Casimir inequalities for a spin-½ Heisenberg strip with four sites, two triangles and one square per cell

Each cell n ∈ ℤ has spins aₙ, bₙ, cₙ and dₙ of length ½ (ħ = 1), and

H = Σₙ [2 (aₙ·bₙ + aₙ·cₙ + cₙ·aₙ₊₁ + aₙ·dₙ + dₙ·aₙ₊₁) + bₙ·cₙ + cₙ·bₙ₊₁].

Bound the ground-state energy per cell, e, in exact rationals by adding angular momenta.

Bounds and percentage ranges are rounded outwards (lower ends down, upper ends up). The gap and percentages come from the printed bounds.

Averaged over n, let x = ⟨aₙ·bₙ⟩, y = ⟨aₙ·cₙ + cₙ·aₙ₊₁⟩/2, z = ⟨aₙ·dₙ + dₙ·aₙ₊₁⟩/2 and u = ⟨bₙ·cₙ + cₙ·bₙ₊₁⟩/2, so that e = 2x + 4y + 4z + 2u. A block here is two groups of spins, with one coupling inside each and one between them. The pairs in a group of total length A add up to [A(A + 1) − Σs(s + 1)]/2, and groups of lengths A ≥ B have a scalar product in [−B(A + 1), AB]. A block's lowest level, averaged over its images under the lattice's symmetries, is a linear inequality on the means, and a linear program combines these.

Single bonds give x ≥ −3/4, y ≥ −3/4, z ≥ −3/4 and u ≥ −3/4, so e ≥ −3/2 − 3 − 3 − 3/2 = −9.

Blocks of three spins:
- (a₁ + b₁ + c₁)² ≥ 3/4 (spin ½ or more) puts its three pairs' sum at or above (3/4 − 3×3/4)/2, so x + y + u ≥ −3/4 (the last optimum had −9/4).
- c₁·(a₁ + a₂) ≥ −½×(1 + 1), so y ≥ −1/2 (was −3/4).
- d₁·(a₁ + a₂) ≥ −½×(1 + 1), so z ≥ −1/2 (was −3/4).
Then e = 2(x + y + u) + 2y + 4z ≥ −3/2 − 1 − 2 = −9/2 = −4.5. An optimal point is x = −1/2, y = −1/2, z = −1/2, u = 1/4.

Blocks of four spins:
- a₂·(d₁ + c₂ + d₂) ≥ −½×(3/2 + 1), so y + 2z ≥ −5/4 (was −3/2).
Then e = 2(x + y + u) + 2(y + 2z) ≥ −3/2 − 5/2 = −4. An optimal point is x = 0, y = −1/4, z = −1/2, u = −1/2. Such blocks of five or six gain nothing in x, y, z and u alone.

Bring in the uncoupled p = ⟨cₙ·dₙ⟩, q = ⟨bₙ·dₙ + dₙ·bₙ₊₁⟩/2 and r = ⟨cₙ·dₙ₊₁ + dₙ·cₙ₊₁⟩/2, which must cancel in the end:
- With a₂ + c₂ of length 0 or 1, 2 (a₂ + c₂)·(d₁ + b₂ + d₂) + 5 a₂·c₂ is at least 0 − 15/4 = −15/4 or −5 + 5/4 = −15/4, so 2x + 5y + 4z + 2u + 2p + 2r ≥ −15/4.
- With a₂ + b₂ of length 0 or 1, (a₂ + b₂)·(c₁ + d₁ + c₂ + d₂) + 3 a₂·b₂ is at least 0 − 9/4 = −9/4 or −3 + 3/4 = −9/4, so 3x + 2y + 2z + 2u + 2q ≥ −9/4.
- a₂·(c₁ + d₁ + c₂ + d₂) ≥ −½×(2 + 1), so y + z ≥ −3/4.
- With b₁ + c₁ of length 0 or 1, −2 d₁·(b₁ + c₁) + b₁·c₁ is at least 0 − 3/4 = −3/4 or −1 + 1/4 = −3/4, so u − 2p − 2q ≥ −3/4.
- With b₂ + c₂ of length 0 or 1, −2 d₁·(b₂ + c₂) + b₂·c₂ is at least 0 − 3/4 = −3/4 or −1 + 1/4 = −3/4, so u − 2q − 2r ≥ −3/4.
Then e = (1/4)(2x + 5y + 4z + 2u + 2p + 2r) + (1/2)(3x + 2y + 2z + 2u + 2q) + (3/2)(y + z) + (1/4)(y + 2z) + (1/4)(u − 2p − 2q) + (1/4)(u − 2q − 2r) ≥ −15/16 − 9/8 − 9/8 − 5/16 − 3/16 − 3/16 = −31/8 = −3.875. An optimal point is x = 1/16, y = −1/4, z = −1/2, u = −1/2, p = 3/32, q = 1/32, r = 3/32.

All two-group blocks of up to six among seven consecutive spins (ordered a₁, b₁, c₁, d₁, a₂, …), with 16 unknowns, give e ≥ −7/2 = −3.5 from 7 inequalities, a separate certificate that is not printed. The uncoupled p, q and r were picked with hindsight, by trying subsets of the means in this program's certificate.

From above, take products of blocks in which two groups at full length are coupled to their least total spin. The projection theorem gives the moments, and a bond between blocks has their product. Periods of 1 and 2 cells were searched.
- Single spins, repeated every cell: point a₁ up and b₁, c₁, d₁ down. Then x = −1/4, y = −1/4, z = −1/4 and u = 1/4, so e ≤ −2.
- Pairs, repeated every cell: couple b₁ with c₁ to a singlet, so that ⟨b₁·c₁⟩ = −3/4; likewise d₁ with a₂. Then x = 0, y = 0, z = (−3/4 + 0)/2 = −3/8 and u = (−3/4 + 0)/2 = −3/8, so e ≤ −9/4 = −2.25.
- Up to four spins, repeated every cell: couple b₁ + a₂ (spin 1) with c₁ + d₁ (spin 1) to a singlet, so that, for example, ⟨b₁·c₁⟩ = −1/2. Then x = 0, y = (0 − 1/2)/2 = −1/4, z = (−1/2 + 0)/2 = −1/4 and u = (−1/2 + 0)/2 = −1/4, so e ≤ −5/2 = −2.5.

Numerically, locally translation-invariant density matrices on 11 spins certify e ≥ −3.228 (0.7 s for the best cluster tried), and a matrix-product state of bond dimension 32 certifies e ≤ −3.176 (1 s). The gap between the rational bounds −7/2 (from all two-group blocks) and −5/2 is 1.00, about 31% of |e| ≈ 3.176. By the numerical bounds, the rational lower bound's own error is 27 to 33% of that gap.

The matrix-product state has x = 0.0664, y = −0.2877, z = −0.3864, u = −0.3066, p = 0.1932, q = −0.0698 and r = 0.1649 (uncertified). Its excess over −31/8 is the sum of each inequality's slack times its multiplier:

inequality | slack | multiplier | product
2x + 5y + 4z + 2u + 2p + 2r ≥ −15/4 | 1.0017 | 1/4 | 0.2504
3x + 2y + 2z + 2u + 2q ≥ −9/4 | 0.3482 | 1/2 | 0.1741
y + z ≥ −3/4 | 0.0759 | 3/2 | 0.1139
y + 2z ≥ −5/4 | 0.1895 | 1/4 | 0.0474
u − 2p − 2q ≥ −3/4 | 0.1966 | 1/4 | 0.0492
u − 2q − 2r ≥ −3/4 | 0.2532 | 1/4 | 0.0633

These products, from the rounded means, add up to 0.6983.

With coupling J on the u bonds, e = 2x + 4y + 4z + 2Ju. Keep to coupled pairs. Other blocks then matter too:
- a₂·(d₁ + b₂ + c₂ + d₂) ≥ −½×(2 + 1), so x + y + 2z ≥ −3/2.
- a₂·(c₁ + d₁ + b₂ + c₂ + d₂) ≥ −½×(5/2 + 1), so x + 2y + 2z ≥ −7/4.
- c₁·(b₁ + b₂) ≥ −½×(1 + 1), so u ≥ −1/2.

J | optimal x, y, z, u | e ≥
0 to 1 | −1/4, −1/4, −1/2, −1/4 | −7/2 − (1/2)J
1 to 8 | 0, −1/4, −1/2, −1/2 | −3 − J